Deep tunnelling of CF₃ in trifluoroacetyl bromide

The CF₃ group of trifluoroacetyl bromide (SMILES O=C(Br)C(F)(F)F) turns about its C–C bond. In cm⁻¹, on 2π-periodic functions,

H = −0.33 d²/dφ² + V, V = 437(1 − cos 3φ)/2 + 11(1 − cos 6φ)/2.

V was fitted to MP2/def2-TZVP energies along a relaxed scan, and F = 0.33 comes from the reduced moment of inertia; the rounded numbers define H.

The ground state, of energy E₀, has period 2π/3. The lowest level whose state gains a phase exp(2πi/3) over that angle lies higher by δ. Bound δ without subtracting two energies. All claims are about this model, not about experiment.

Bounds on E₀, δ and the integrals M and R are rounded outwards (lower ones down, upper ones up), but the tabulated q± and ψ± to the nearest. Ratios, percentages and bounds on δ come from the printed numbers.

Put θ = 3φ, let ψ be the ground state, and write M = ∫ψ² dθ and R = ∫ψ⁻² dθ over one period. Write the other state as fψ, with f(θ + 2π) = exp(2πi/3)f(θ). Then δ = min 2.97∫ψ²|f′|²/∫ψ²|f|². Over any period f changes by √3|f|, so by Cauchy–Schwarz 3|f|² ≤ R∫ψ²|f′|², and δ ≥ 8.91/(MR). Since 4·11 < 437, V rises all the way from θ = 0 to π, and ψ falls. Now try f = 1 + (exp(2πi/3) − 1)t, with t(θ) = R⁻¹∫₀^θ ψ⁻². It has |f|² = 1 − 3t(1 − t), and ψ²t ≤ θ/R up to π, so ∫ψ²|f|² ≥ M − 3π²/R and δ ≤ 8.91/(MR − 3π²).

A rough E₀ is enough. With c = cos θ, exp(6.23c) has local energy 114.2257 − 199.9969c + 104.2743c² ≥ 18.32, which is Barta's lower bound. The state cos^24(θ/2) has ⟨c⟩ = 24/25 and energy 2.97·24²/188 + 437/50 + 11·49/(25·26) ≈ 9.100 + 8.740 + 0.829. So 18.32 ≤ E₀ ≤ 18.67.

Start at the barrier top with ψ = 1, ψ′ = 0, and follow ψ″ = qψ, q = (V − E₀)/2.97, into the well. By Sturm's comparison a larger q makes ψ larger. On 6 steps of 30°, use q₊ = (max V − 18.32)/2.97 or q₋ = (min V − 18.67)/2.97, with values of ψ± at each step's end:

θ | V | q₋ | q₊ | ψ₋ | ψ₊
180° to 150° | 437.0 to 410.5 | 131.9 | 141.0 | 205 | 251
150° to 120° | 410.5 to 336.0 | 106.8 | 132.0 | 48400 | 104000
120° to 90° | 336.0 to 229.5 | 70.99 | 107.0 | 4440000 | 2.48×10⁷
90° to 60° | 229.5 to 117.5 | 33.28 | 71.10 | 1.12×10⁸ | 2.28×10⁹
60° to 30° | 117.5 to 32.0 | 4.496 | 33.39 | 6.01×10⁸ | 5.78×10¹⁰
30° to 0° | 32.0 to 0.0 | −6.286 | 4.614 | held | 3.13×10¹¹

The first entries are cosh(11.49π/6) and cosh(11.87π/6). ψ₋ is held constant from the step on which it would turn down, since the true ψ keeps rising. Integrating exactly, M ≤ 2∫ψ₊² ≤ 3.57×10²² and R ≤ 2∫ψ₋⁻² ≤ 0.1742, which already proves δ ≥ 1.43×10⁻²¹ cm⁻¹. The table refines the steps, and its starred rows use 18.6604 ≤ E₀ ≤ 18.6606, from 19 plane waves and a Schur complement.

steps | M | R | δ | upper/lower | time
6 | [5.09×10¹⁷, 3.57×10²²] | [0.1684, 0.1742] | [1.43×10⁻²¹, 1.04×10⁻¹⁶] | 73000 | 1 ms
20 | [3.94×10¹⁹, 1.12×10²¹] | [0.16846, 0.16905] | [4.70×10⁻²⁰, 1.35×10⁻¹⁸] | 29 | 3 ms
100 | [1.51×10²⁰, 3.07×10²⁰] | [0.16849, 0.16863] | [1.72×10⁻¹⁹, 3.51×10⁻¹⁹] | 2.0 | 9 ms
500 | [1.96×10²⁰, 2.36×10²⁰] | [0.168513, 0.168595] | [2.23×10⁻¹⁹, 2.70×10⁻¹⁹] | 1.21 | 30 ms
2500 | [2.07×10²⁰, 2.24×10²⁰] | [0.168517, 0.168591] | [2.35×10⁻¹⁹, 2.56×10⁻¹⁹] | 1.089 | 200 ms
2500* | [2.077×10²⁰, 2.133×10²⁰] | [0.1685864, 0.1685886] | [2.477×10⁻¹⁹, 2.545×10⁻¹⁹] | 1.027 | 200 ms
20000* | [2.1015×10²⁰, 2.1086×10²⁰] | [0.16858734, 0.16858765] | [2.5064×10⁻¹⁹, 2.5150×10⁻¹⁹] | 1.0034 | 1.4 s

At 2500 steps the rough E₀ accounts for 69% of ln(upper/lower). In the end E₀ is known to 0.0002 cm⁻¹ and δ to 8.6×10⁻²², or 0.34% of itself; subtraction would need both levels to 24 digits (uncertified, it gives 2.5107×10⁻¹⁹). Half a tunnelling period of the CF₃ group in trifluoroacetyl bromide is about 6.7×10⁷ s. Mathieu's deep-well formula 17.82·√(2/π)·s^(3/4)·exp(−4√s), with s = 437/2.97 ≈ 147.138 and the term 11(1 − cos 6φ)/2 ignored, gives 5.09×10⁻¹⁹, or 2.03 times the lower bound.

Gaps and ratios use the printed bounds unless stated. Intermediate decimals and uncertified values are each rounded from full precision. The final bounds are the row with 20000 steps, and the worked staircase is the first row.